Exactly solvable pieces for the spin-1/2 Heisenberg model on a partly triangle-decorated deltoidal trihexagonal lattice, J = (1, 1, 1, 1)

Spins 1/2 sit on the infinite deltoidal trihexagonal lattice with an extra site joined to both ends of each bond of one kind. Its 2D cell has twelve sites (A, B1 to B3, C1, C2, D1 to D6), and B1(1,−1) is B1 shifted by (1,−1) cells. Each cell's 24 bonds form four symmetry classes:
class 1, J₁ = 1: A–B1, A–B1(1,−1), A–B2, A–B2(1,0), A–B3, A–B3(0,−1) (original bonds, making a connected net)
class 2, J₂ = 1: B1–D1, B1–D2(−1,1), B2–D5, B2–D6, B3–D3, B3–D4(0,1) (making three-site paths)
class 3, J₃ = 1: A–D1, A–D2, A–D3, A–D4, A–D5, A–D6(1,0) (making six-arm stars)
class 4, J₄ = 1: B1–C1, B1–C2, B2–C1, B2–C2(0,−1), B3–C1(1,0), B3–C2 (original bonds, making a connected net)
H = Σ J Sᵢ·Sⱼ counts each bond once, with ħ = 1. Bound the ground-state energy per site, e.

Decimal bounds are rounded outwards (lower ones down, upper ones up). Gaps and percentages come from the printed numbers.

Let cₖ be the mean of ⟨S·S⟩ over class k. The classes have 1/2, 1/2, 1/2 and 1/2 bonds per site, so e = (1/2)c₁ + (1/2)c₂ + (1/2)c₃ + (1/2)c₄. An operator inequality on a small piece, averaged over its symmetry copies, constrains c₁, c₂, c₃ and c₄ in any state. Minimizing e under such constraints gives a lower bound. A piece's sites are numbered as listed, and a sum of spins shares its letter with its quantum number.

Single bonds allow −3/4 ≤ c₁, c₂, c₃, c₄ ≤ 1/4, so e ≥ −3/2, with the optimum c = (−3/4, −3/4, −3/4, −3/4).

Stars.
(a) On the six-arm star {A, D1, D2, D3, D4, D5, D6(1,0)}, K = S₂+…+S₇ and T = S₁+K give S₁·K = (1/2)T(T+1) − (1/2)K(K+1) − 3/8, with minimum −2 at (K, T) = (3, 5/2) (next −3/2 at (2, 3/2), then −1 at (1, 1/2)). Its six bonds of class 3 give 6c₃ ≥ −2, which the last optimum's −9/2 violates.
(b) The six-arm star {B1, A, C1, C2, D1, A(−1,1), D2(−1,1)} has the levels of (a). Its bonds 1–2, 1–6 (class 1), 1–5, 1–7 (class 2) and 1–3, 1–4 (class 4) give 2c₁ + 2c₂ + 2c₄ ≥ −2, which the last optimum's −9/2 violates.
By (a) and (b), e = (1/12)(6c₃) + (1/4)(2c₁ + 2c₂ + 2c₄) ≥ −1/6 − 1/2 = −2/3, now at c = (−1/4, −1/2, −1/3, −1/4).

Simplices.
(c) On the triangle {A, B1, D1}, T = S₁+S₂+S₃ gives S₁·S₂ + S₁·S₃ + S₂·S₃ = (1/2)T(T+1) − 9/8, with minimum −3/4 at T = 1/2 (next 3/4 at 3/2). Its bonds 1–2 (class 1), 2–3 (class 2) and 1–3 (class 3) give c₁ + c₂ + c₃ ≥ −3/4, which the last optimum's −13/12 violates.
The new optimum also rests on a piece of an earlier kind.
(d) On the three-arm star {C1, B1, B2, B3(−1,0)}, K = S₂+S₃+S₄ and T = S₁+K give S₁·K = (1/2)T(T+1) − (1/2)K(K+1) − 3/8, with minimum −5/4 at (K, T) = (3/2, 1) (next −3/4 at (1/2, 0), then 1/4 at (1/2, 1)). Its three bonds of class 4 give 3c₄ ≥ −5/4, which the last optimum's −3/4 satisfies.
By (d) and (c), e = (1/6)(3c₄) + (1/2)(c₁ + c₂ + c₃) ≥ −5/24 − 3/8 = −7/12, now at c = (−1/3, −1/6, −1/4, −5/12).

Complete multipartite pieces gain nothing, as c = (−1/3, −1/6, −1/4, −5/12) still satisfies the one inequality kept for these pieces: 2c₁ + 2c₄ ≥ −2, from equal weights on the square {A, C1, B1, B2} (opposite corners first).

Pieces with weighted inner bonds.
(e) On the 7-site piece {B1, C1, C2, A, D1, A(−1,1), D2(−1,1)}, K = S₄+S₅, L = S₆+S₇, M = S₂+S₃+K+L and T = S₁+M give 2S₁·M + S₆·S₇ + S₄·S₅ = T(T+1) − M(M+1) + (1/2)L(L+1) + (1/2)K(K+1) − 9/4, with minimum −7/2 at (K, L, M, T) = (0, 0, 1, 1/2), (0, 1, 2, 3/2) and (1, 1, 3, 5/2) (next −5/2 at (0, 1, 1, 1/2) and (1, 1, 2, 3/2)), up to swapping like groups of sites. Its bonds 1–4, 1–6 (class 1), 1–5, 1–7 (class 2), 4–5, 6–7 (class 3) and 1–2, 1–3 (class 4), counted with their weights, give 4c₁ + 4c₂ + 2c₃ + 4c₄ ≥ −7/2, which the last optimum's −25/6 violates.
By (a) and (e), e = (1/24)(6c₃) + (1/8)(4c₁ + 4c₂ + 2c₃ + 4c₄) ≥ −1/12 − 7/16 = −25/48, now at c = (−1/4, −1/12, −1/3, −3/8).

Trial states give upper bounds.
Point the spins in a plane, with A at 0°, B1 at 120°, B2 at 120°, B3 at 120°, C1 at 300°, C2 at 300°, D1 at 240°, D2 at 240°, D3 at 240°, D4 at 240°, D5 at 240°, D6 at 240° in every cell. Then c₁ = (1/4)cos 120°, c₂ = (1/4)cos 120°, c₃ = (1/4)cos 120° and c₄ = (1/4)cos 180°, so e ≤ −5/16 = −0.3125.
Put C1, C2, D1, D2, D3, D4, D5 and D6 down and A, B1, B2 and B3 up in every cell. Then 0 of 6, 6 of 6, 6 of 6 and 6 of 6 bonds are antiparallel, so c = (1/4, −1/4, −1/4, −1/4) and e ≤ −1/4 = −0.25.
On each antiparallel bond, with i up and j down, now apply exp(−2iθ SˣᵢSʸⱼ), and write s = sin θ, u = cos θ. These gates commute, and a partner of spin S shortens a site's mean spin by u^(2S). Summing 2S over a site's partners gives m = 6 (A), 4 (B1, B2, B3), 3 (C1, C2) and 2 (D1, D2, D3, D4, D5, D6). With g = uᵐ⁻¹, a gated bond's ⟨S·S⟩ is multiplied by gᵢgⱼ + s(gᵢ + gⱼ), and any other's by u^(2S) for each partner that its ends don't share:
  c₁ = (1/4)u⁸
  c₂ = −(1/4)u⁴ − (1/4)su − (1/4)su³
  c₃ = −(1/4)u⁶ − (1/4)su − (1/4)su⁵
  c₄ = −(1/4)u⁵ − (1/4)su² − (1/4)su³
At s = 0.4, c ≈ (0.1245, −0.3450, −0.3045, −0.3227) and e ≤ −0.4238.
Or isolate the two-arm stars {A, D1, D2}, {B1, C1, C2}, {B2, D5, D6} and {B3, D3, D4(0,1)}, repeated in every cell. Rotation-averaged ground states make all other bonds vanish. On {A, D1, D2}, K = S₂+S₃ and T = S₁+K give S₁·K = (1/2)T(T+1) − (1/2)K(K+1) − 3/8, with minimum −1 at (K, T) = (1, 1/2). So e ≤ (−4 × 1)/12 = −1/3 < −0.3333.

Each row keeps the pieces above it, except in the last column. Gaps run from the exact fractions above to the −0.4238 of the gated state, relative to its magnitude.
pieces added | inequalities kept for these pieces (the strongest for each left side) | e ≥ | gap | e ≥ from these and single bonds
single bonds | 8 | −1.5000 | 254% | −1.5000
stars | 23 | −0.6667 | 57% | −0.6667
simplices | 1 | −0.5834 | 38% | −0.7500
complete multipartite pieces | 1 | −0.5834 | 38% | −1.2500
pieces with weighted inner bonds | 28 | −0.5209 | 23% | −0.5569
The last column also rests on:
  2c₁ + c₂ + 6c₃ ≥ −11/4, from weights 2 (1–2, 1–3, 1–4, 1–5) and 1 (4–5) on the 5-site piece {A, D2, D3, B1, D1}
  2c₁ + 2c₂ + c₃ + 4c₄ ≥ −11/4, from weights 2 (1–2, 1–3, 1–4, 1–5) and 1 (4–5) on the 5-site piece {B1, C1, C2, A, D1}
  for simplices, e = (1/2)c₄ + (1/2)(c₁ + c₂ + c₃) ≥ −3/8 − 3/8 = −3/4
  for complete multipartite pieces, e = (1/2)c₂ + (1/2)c₃ + (1/4)(2c₁ + 2c₄) ≥ −3/8 − 3/8 − 1/2 = −5/4
  for pieces with weighted inner bonds, e = (1/22)(−c₁) + (1/22)(2c₁ + c₂ + 6c₃) + (1/44)(2c₁ + 2c₂ + c₃ + 4c₄) + (9/88)(4c₁ + 4c₂ + 2c₃ + 4c₄) ≥ −1/88 − 1/8 − 1/16 − 63/176 = −49/88
Of the inequalities kept in all rows together, 45 aren't printed above, as no bound in the table needs them.

So −0.5209 ≤ e ≤ −0.4238. The gated state leaves slack 0.1730 in (a) and 0.7182 in (e). Multiplied by 1/24 and 1/8, that is 7% and 92% of the gap of 0.0971 (99% in all, owing to rounding). With e ≤ −0.4238, single bonds and the lettered inequalities force −0.334 ≤ c₃ ≤ 0.055; −0.417 ≤ c₄ ≤ −0.097.

Varying J₂ alone also uses:
  2c₂ + 2c₄ ≥ −3/2, from equal weights on the four-arm star {B1, C1, C2, D1, D2(−1,1)}
  6c₁ + 6c₃ ≥ −7/2, from equal weights on the twelve-arm star {A, B1, B2, B3, D1, D2, D3, D4, D5, B2(1,0), B3(0,−1), D6(1,0), B1(1,−1)}
The bound is then a broken line:
J₂ | optimal c | e ≥
0 to 1 | (−1/4, −1/24, −1/3, −5/12) | −1/2 − (1/48)J₂
1 to 2 | (1/24, −11/24, −1/3, −7/24) | −7/24 − (11/48)J₂